Order of two Bloch levels at A in a hexagonal lattice with space group P3̄m1

A particle in the infinite continuum has H = −∇² + V, with

V = 0.4 C₁ + C₂
C₁ = cos(x − z) + cos(y + z) + cos(x − y + z)
C₂ = cos 2z

The coordinates are the phases bᵢ·r of the cell's reciprocal basis, so ∇² = ∂x² + ∂x∂y + ∂y² + 0.5∂z², with energies in units of ħ²b₁²/2m. Reciprocal vectors G = (h, j, l) have integer entries, and |G|² = h² + hj + j² + 0.5l².

At Bloch vector k = (0, 0, 1/2), sector A is even under (x, y, z) → (−x + y, y, z) and (y, −x + y, −z). Sector B is even under (−x + y, y, z), and odd under (−x, −x + y, −z). Bound their lowest levels, E_A and E_B, and Δ = E_B − E_A.

Bounds are rounded outwards (lower ones down, upper ones up). Percentages, and bounds on Δ for this V, come from the printed numbers.

Term by term V ≥ −(0.4×3 + 1×1) = −2.2, and subdividing the cell proves V ≥ v = −2.08.

Sector A has symmetrized waves of kinetic energy 0.125, 1.125, 1.125, …, of which eight are needed.

function | kinetic energy t | mean square
f₁ = cos(z/2) | 0.125 | 1/2
f₂ = cos(x + z/2) + cos(y − z/2) + cos(x − y − z/2) | 1.125 | 3/2
f₃ = cos(x − z/2) + cos(y + z/2) + cos(x − y + z/2) | 1.125 | 3/2
f₄ = cos(3z/2) | 1.125 | 1/2
f₅ = cos(x − 3z/2) + cos(y + 3z/2) + cos(x − y + 3z/2) | 2.125 | 3/2
f₆ = cos(5z/2) | 3.125 | 1/2
f₇ = cos(x − 5z/2) + cos(y + 5z/2) + cos(x − y + 5z/2) | 4.125 | 3/2
f₈ = cos(7z/2) | 6.125 | 1/2

C₁f₁ = (1/2) f₃ + (1/2) f₅
C₂f₁ = (1/2) f₄ + (1/2) f₆
Vf₁ = 0.2 f₃ + 0.5 f₄ + 0.2 f₅ + 0.5 f₆
C₁f₄ = (1/2) f₂ + (1/2) f₇
C₂f₄ = (1/2) f₁ + (1/2) f₈
Vf₄ = 0.5 f₁ + 0.2 f₂ + 0.2 f₇ + 0.5 f₈

So f₁ has energy θ = 0.125, and squared couplings (after normalization) w₃ = 0.2²×3 = 0.12, w₄ = 0.5² = 0.25, w₅ = 0.2²×3 = 0.12 and w₆ = 0.5² = 0.25. Orthogonal to f₁ and f₄, H ≥ t + v ≥ 1.125 − 2.08 = −0.955. So E = −1.11 is a lower bound if the Schur complement of H − E on f₁ and f₄ is nonnegative. Each other function lowers that by at most the product of its couplings over t + v − E, which leaves 1/2 × [[a, b], [b, c]], with
a = 1.235 − 0.12/0.155 − 0.12/1.155 − 0.25/2.155 ≥ 0.24
c = 2.235 − 0.12/0.155 − 0.12/3.155 − 0.25/5.155 ≥ 1.374
b = 0.5
As a > 0 and ac ≥ b², E_A ≥ −1.11. From above, f₁ + u f₄ has energy (0.125 + u + 1.125 u²)/(1 + u²), and u = −0.41 gives E_A ≤ −0.08.

Sector B starts at t = 0.125, 1.125, 1.125, …, of which eight are needed.

function | t | mean square
g₁ = sin(z/2) | 0.125 | 1/2
g₂ = sin(x + z/2) − sin(y − z/2) − sin(x − y − z/2) | 1.125 | 3/2
g₃ = sin(x − z/2) − sin(y + z/2) − sin(x − y + z/2) | 1.125 | 3/2
g₄ = sin(3z/2) | 1.125 | 1/2
g₅ = sin(x − 3z/2) − sin(y + 3z/2) − sin(x − y + 3z/2) | 2.125 | 3/2
g₆ = sin(5z/2) | 3.125 | 1/2
g₇ = sin(x − 5z/2) − sin(y + 5z/2) − sin(x − y + 5z/2) | 4.125 | 3/2
g₈ = sin(7z/2) | 6.125 | 1/2

C₁g₁ = (1/2) g₃ − (1/2) g₅
C₂g₁ = −(1/2) g₄ + (1/2) g₆
Vg₁ = 0.2 g₃ − 0.5 g₄ − 0.2 g₅ + 0.5 g₆
C₁g₄ = (1/2) g₂ − (1/2) g₇
C₂g₄ = −(1/2) g₁ + (1/2) g₈
Vg₄ = −0.5 g₁ + 0.2 g₂ − 0.2 g₇ + 0.5 g₈

Here θ = 0.125, and w₃ = 0.2²×3 = 0.12, w₄ = 0.5² = 0.25, w₅ = 0.2²×3 = 0.12 and w₆ = 0.5² = 0.25. Keeping g₁ and g₄, with E = −1.11 below 1.125 − 2.08:
a = 1.235 − 0.12/0.155 − 0.12/1.155 − 0.25/2.155 ≥ 0.24
c = 2.235 − 0.12/0.155 − 0.12/3.155 − 0.25/5.155 ≥ 1.374
b = −0.5
As a > 0 and ac ≥ b², E_B ≥ −1.11. From above, g₁ + u g₄ has energy (0.125 − u + 1.125 u²)/(1 + u²), and u = 0.41 gives E_B ≤ −0.08.

So far −1.03 ≤ Δ ≤ 1.03, which leaves the order open. Now let P project on a sector's n functions of least kinetic energy, listed above or not. Ritz's upper bound ignores the rest. Schur's lower bound keeps the couplings to them, but lowers V to −2.08 among them. Aronszajn's lowers W = V + 2.08 ≥ 0 to WP(PWP)⁻¹PW, and also bounds the second level, which Temple's inequality needs.

sector | n | Ritz (upper) | Schur | Aronszajn | Temple | (upper − best lower)/splitting | time
A | 1 | 0.13 | −1.27 | −1.10 | no bound | 1.6×10⁴% | 4 ms
A | 4 | −0.17 | −0.68 | −0.53 | −30.07 | 4580% | 4 ms
A | 13 | −0.336 | −0.350 | −0.349 | −0.408 | 165% | 5 ms
A | 35 | −0.34573 | −0.34596 | −0.34595 | −0.34812 | 2.8% | 6 ms
A | 78 | −0.34591776 | −0.34591874 | −0.34591872 | −0.34593856 | 0.012% | 11 ms
A | 179 | −0.34591864 | −0.34591865 | −0.34591865 | −0.34591865 | 0.00013% | 42 ms
B | 1 | 0.13 | −1.27 | −1.10 | no bound | 1.6×10⁴% | 4 ms
B | 4 | −0.18 | −0.63 | −0.52 | −2.28 | 4326% | 5 ms
B | 13 | −0.328 | −0.343 | −0.342 | −0.420 | 178% | 5 ms
B | 35 | −0.33781 | −0.33811 | −0.33810 | −0.34173 | 3.7% | 7 ms
B | 78 | −0.33805814 | −0.33805898 | −0.33805897 | −0.33808079 | 0.011% | 25 ms
B | 179 | −0.33805889 | −0.33805890 | −0.33805890 | −0.33805890 | 0.00013% | 47 ms

Hence 0.00785974 ≤ Δ ≤ 0.00785976, and A is lower. Among all the levels at this k (uncertified), E_A is band 1 and E_B is band 2.

First-order perturbation theory gives Δ = 0, missing the splitting. Second order gives 0.125 − 0.37/1 − 0.12/2 − 0.25/3 ≈ −0.38833 for A, which is provably too low, by about 540% of |Δ|. For B it gives 0.125 − 0.37/1 − 0.12/2 − 0.25/3 ≈ −0.38833, which is provably too low, by about 640% of |Δ|.

By Hellmann–Feynman, ⟨C⟩ is a level's slope in that term's amplitude. Every term has mean 0 in f₁ and g₁. The means in the converged states are uncertified.

term | mean in state A | in state B
C₁ | −0.93 | −0.89
C₂ | −0.49 | −0.50

Removing any one term leaves a proved |Δ| ≤ 0.000001.